LiH₂⁴⁺ as an equilateral triangle, lowest π state: a lower bound from the local energy of a combination of Slater functions

An electron moves around these fixed nuclei, with positions (x, y, z) in bohr:
  1: charge 3 at (0.07, 0, 0)
  2: charge 1 at (−0.97, 0.6, 0)
  3: charge 1 at (−0.97, −0.6, 0)
E is the lowest level that is odd in z. In atomic units, without the constant repulsion between the nuclei, H = −∇²/2 + V, where V is the sum over the nuclei of −(charge)/(distance from the nucleus). The lowest such state is χ = z times a positive function, as it has no nodes beyond those that its symmetry forces. Since ∇²χ = 0, ∇²(χf) = χΔf, where Δf = ∇²f + 2∇χ·∇f/χ.
A variational calculation with many Gaussians gives E ≈ −2.3991 (computed). The task is to prove a lower bound without a basis set.

Terms that are alike share a coefficient, and are written as sums:
  Σ is over all the nuclei
  Σ_A is over nucleus 1
  Σ_B is over nuclei 2 and 3
  Σ_K is over the pairs (1, 2) and (1, 3), 1.2 apart
  Σ_L is over the pair (2, 3), 1.2 apart
Inside a sum, a is the electron's distance from the first nucleus and b from the second. So |∇a| = 1 and Δa = 4/a, and c = ∇a·∇b is the cosine of the angle between the directions to the two nuclei. Also r² = x² + y² + z².

For a positive function P, which may have cusps but no kink across a surface, the local energy of φ = χP is
  W = Hφ/φ = V − ΔP/(2P).
For any state ψ of this symmetry, integration by parts gives ⟨ψ|H − W|ψ⟩ = ∫|∇ψ − ψ∇φ/φ|²/2 ≥ 0, so E ≥ inf W (Barta's inequality). If P is a linear combination of fixed functions, W ≥ a given bound is one linear constraint on the coefficients for each point, so the best bound comes from linear programs, and needs no integrals. Only a few constraints are active. Adding a multiple of f to P changes W at the rate ((V − W)f − Δf/2)/P. The sum of these rates, weighted by the active constraints' Lagrange multipliers, is the rate at which the best bound starts to change, so it gives the coefficient's sign. The exception is an f that outgrows P far away, as a negative coefficient would then make P negative. Limits are for ε → 0⁺. Where W diverges, the constraint is that its leading coefficient is not negative, and the rates are those of that coefficient. The rates use the printed coefficients. Multipliers and optimized values are only computed. The multipliers add up to 1, apart from those where W diverges, and negligible ones are left out. “Proved” means that P > 0 and W ≥ the bound were verified for all configurations by interval arithmetic on boxes, with 1/r as a coordinate far away, and with each pole bounded through its coefficient. Proved bounds are rounded down, and the gaps and their percentages come from the bounds and E as printed.

Far away, W tends to −k²/2 if P falls off as exp(−kr), so the bound can only approach E if k ≤ √(−2E) ≈ 2.19. Start with equal orbitals on all the nuclei, P = Σ(exp(−2a)). At a nucleus, W has a pole with coefficient 4/P minus the charge. For one nucleus of each kind:
  nucleus 1: P ≈ 1.181, coefficient 0.387
  nucleus 2: P ≈ 1.181, coefficient 2.387
No pole is negative, and E ≥ −4.15 is proved, which leaves a gap of 1.8 to the computed E. W is lowest at (−0.3, 0, 0), 0.37 from nucleus 1, which is constraint (1).

Each new term comes from a scan of simple ones, with exponents and constants sized from the variational calculation. Every candidate in turn is added, with all the coefficients roughly optimized, and is set aside if that fails or makes them very large. One of the rest is picked by how close its bound comes to the computed E, with a penalty for a long formula. The other candidates shown are sampled afterwards, favouring those that gain, but leaving out any that beat it or nearly tie. Pairs of the candidates shown are tried too, though some may be skipped. A pair is kept only if it looks clearly better than those tried that include the term picked and have no tiny coefficient. These tries are reported only when they are adopted.

Round 1. About 80 candidates are tried for a term βf, including these:
  f = Σ_K(exp(−2a)/(1 + b)), Δf = Σ_K((−8/(a(1 + b)) + 4/(1 + b) − 4/(b(1 + b)²) + 4c/(1 + b)² + 2/(1 + b)³) exp(−2a)).
  f = Σ_A(exp(−2a)), Δf = Σ_A((4 − 8/a) exp(−2a)).
  f = Σ_K((b − a) exp(−2b)), Δf = Σ_K((−4/a + 4/b − 12 + 8a/b − 4a + 4b + 4c) exp(−2b)).
  f = Σ_B(a² exp(−3a)), Δf = Σ_B((10 − 24a + 9a²) exp(−3a)).
  f = Σ_K(exp(−1.5a − 1.5b)), Δf = Σ_K((−6/a − 6/b + 4.5 + 4.5c) exp(−1.5a − 1.5b)).
With all the coefficients optimized again:
  f | rate at (1) | best β | bound
  Σ_K(exp(−2a)/(1 + b)) | 2.7 | 4.1 | −2.78
  Σ_A(exp(−2a)) | 1.5 | 2.9 | −3.44
  Σ_K((b − a) exp(−2b)) | 1.9 | 0.50 | −3.30
  Σ_B(a² exp(−3a)) | −0.48 | −1.5 | −3.56
  Σ_K(exp(−1.5a − 1.5b)) | 1.7 | 2.1 | −2.91
Keep Σ_K(exp(−2a)/(1 + b)), so that P = Σ(exp(−2a)) + β Σ_K(exp(−2a)/(1 + b)).
With β = 4, E ≥ −2.79 is proved, which leaves a gap of 0.39.
At the optimum, the active constraint is:
  (1) (−0.7, 0, 1), 1.2 from nuclei 2 and 3: multiplier 1

Round 2. About 80 candidates are tried for a term γf, including these:
  f = Σ_L(ab exp(−1.5a − 1.5b)), Δf = Σ_L((4a/b + 4b/a − 9a − 9b + 2c + 4.5ab − 3ac − 3bc + 4.5abc) exp(−1.5a − 1.5b)).
  f = Σ_K((b² − a²) exp(−3b)), Δf = Σ_K((12a²/b − 24b − 9a² + 12ac + 9b²) exp(−3b)).
  f = Σ_L(exp(−3a − 3b)), Δf = Σ_L((−12/a − 12/b + 18 + 18c) exp(−3a − 3b)).
  f = Σ_K(a² exp(−2b)), Δf = Σ_K((10 − 8a²/b + 4a² − 8ac) exp(−2b)). It outgrows P far away, so γ ≥ 0.
  f = Σ_K(exp(−a − b)), Δf = Σ_K((−4/a − 4/b + 2 + 2c) exp(−a − b)).
With all the coefficients optimized again:
  f | rate at (1) | best γ | bound
  Σ_L(ab exp(−1.5a − 1.5b)) | 0.071 | 3.6 | −2.65
  Σ_K((b² − a²) exp(−3b)) | 0.33 | 0.28 | −2.70
  Σ_L(exp(−3a − 3b)) | −0.0065 | −1.3 | −2.77
  Σ_K(a² exp(−2b)) | −0.74 | no gain (meaning under about 1% of what is left to gain)
  Σ_K(exp(−a − b)) | 0.14 | 12 | −2.57
Keep Σ_K(exp(−a − b)), so that P = Σ(exp(−2a)) + β Σ_K(exp(−2a)/(1 + b)) + γ Σ_K(exp(−a − b)).
With γ = 10 and β = 20, E ≥ −2.574 is proved, which leaves a gap of 0.17.
At the optimum, the active constraints are:
  (1) (0.4, 0, 1.2), 1.2 from nucleus 1: multiplier 0.97
  (2) (−1.6, 0, 0), 0.87 from nuclei 2 and 3: multiplier 0.03

Round 3. So far k = 2. Try other values in P = Σ(exp(−ka)) + β Σ_K(exp(−ka)/(1 + b)) + γ Σ_K(exp(−0.5ka − 0.5kb)), optimizing the coefficients for each:
  k = 1.5: set aside (meaning that the optimization failed, or made a coefficient far larger)
  k = 1.7: −2.634
  k = 1.9: −2.539
  k = 2: −2.570
  k = 2.1: −2.639
Keep k = 1.9, so that P = Σ(exp(−1.9a)) + β Σ_K(exp(−1.9a)/(1 + b)) + γ Σ_K(exp(−0.95a − 0.95b)).
With γ = 8 and β = 15, E ≥ −2.542 is proved, which leaves a gap of 0.14.
At the optimum, the active constraints are:
  (1) (0.2, 0, 1), 1.0 from nucleus 1: multiplier 0.72
  (2) (−1.2, 0, 0.7), 0.95 from nuclei 2 and 3: multiplier 0.28

Round 4. About 80 candidates are tried for a term δf, including these:
  f = Σ_K(exp(−3a − 3b)), Δf = Σ_K((−12/a − 12/b + 18 + 18c) exp(−3a − 3b)).
  f = exp(−1.9√(1 + r²)), Δf = (3.61r²/(1 + r²) + 1.9r²/((1 + r²)√(1 + r²)) − 9.5/√(1 + r²)) exp(−1.9√(1 + r²)).
  f = Σ_L((a − b) exp(−1.9a) + (b − a) exp(−1.9b)), Δf = Σ_L((4/a − 7.6(a − b)/a − 4/b + 3.8(c − 1) + 3.61(a − b)) exp(−1.9a) + (−4/a + 4/b − 7.6(b − a)/b + 3.8(c − 1) + 3.61(b − a)) exp(−1.9b)).
  f = Σ_K(exp(−1.52a − 0.38b)), Δf = Σ_K((−6.08/a − 1.52/b + 0.1444(17 + 8c)) exp(−1.52a − 0.38b)).
  f = x² exp(−1.9√(3 + r²))/(3 + r²), Δf = (2/(3 + r²) − 17.1x²/((3 + r²)√(3 + r²)) − 18x²/(3 + r²)² + 3.61r²x²/(3 + r²)² + 9.5r²x²/((3 + r²)²√(3 + r²)) + 8r²x²/(3 + r²)³) exp(−1.9√(3 + r²)).
  f = Σ_L(exp(−1.5a − 1.5b)), Δf = Σ_L((−6/a − 6/b + 4.5 + 4.5c) exp(−1.5a − 1.5b)).
  f = Σ_L(exp(−3a − 3b)).
With all the coefficients optimized again:
  f | rates at (1), (2) | weighted sum | best δ | bound
  Σ_K(exp(−3a − 3b)) | −0.0016, −0.0026 | −0.0019 | −20 | −2.509
  exp(−1.9√(1 + r²)) | 0.0088, −0.0054 | 0.0048 | 0.80 | −2.536
  Σ_L((a − b) exp(−1.9a) + (b − a) exp(−1.9b)) | 0.014, 0.17 | 0.058 | 0.66 | −2.520
  Σ_K(exp(−1.52a − 0.38b)) | 0.015, −0.015 | 0.0066 | 0.80 | −2.536
  x² exp(−1.9√(3 + r²))/(3 + r²) | −0.0015, 0.0021 | −0.00049 | no gain
  Σ_L(exp(−1.5a − 1.5b)) | −0.0043, 0.038 | 0.0075 | 3.7 | −2.534
  Σ_L(exp(−3a − 3b)) | −0.00016, 0.00018 | −0.000065 | no gain
Keep Σ_K(exp(−3a − 3b)), so that P = Σ(exp(−1.9a)) + β Σ_K(exp(−1.9a)/(1 + b)) + γ Σ_K(exp(−0.95a − 0.95b)) + δ Σ_K(exp(−3a − 3b)).
With δ = −20, γ = 8.3 and β = 17.5, E ≥ −2.512 is proved, which leaves a gap of 0.11.

So far, P = Σ(exp(−1.9a)) + 17.5 Σ_K(exp(−1.9a)/(1 + b)) + 8.3 Σ_K(exp(−0.95a − 0.95b)) − 20 Σ_K(exp(−3a − 3b))
gives E ≥ −2.512. The gap is 4.7% of the binding energy, −E.

The search went further. Those steps are left out, as each gained little or was not proved, but they did lead to a better bound. The best one proved is E ≥ −2.483, which leaves a gap of 0.084, and comes from
  P = Σ(exp(−1.9a)) + 31 Σ_K(exp(−1.9a)/(1 + b)) + 17.4 Σ_K(exp(−0.95a − 0.95b)) − 30 Σ_K(exp(−3a − 3b)) + 30 exp(−3√(1 + r²)) − 1.6 Σ_L((a − b)² exp(−0.95a − 0.95b)).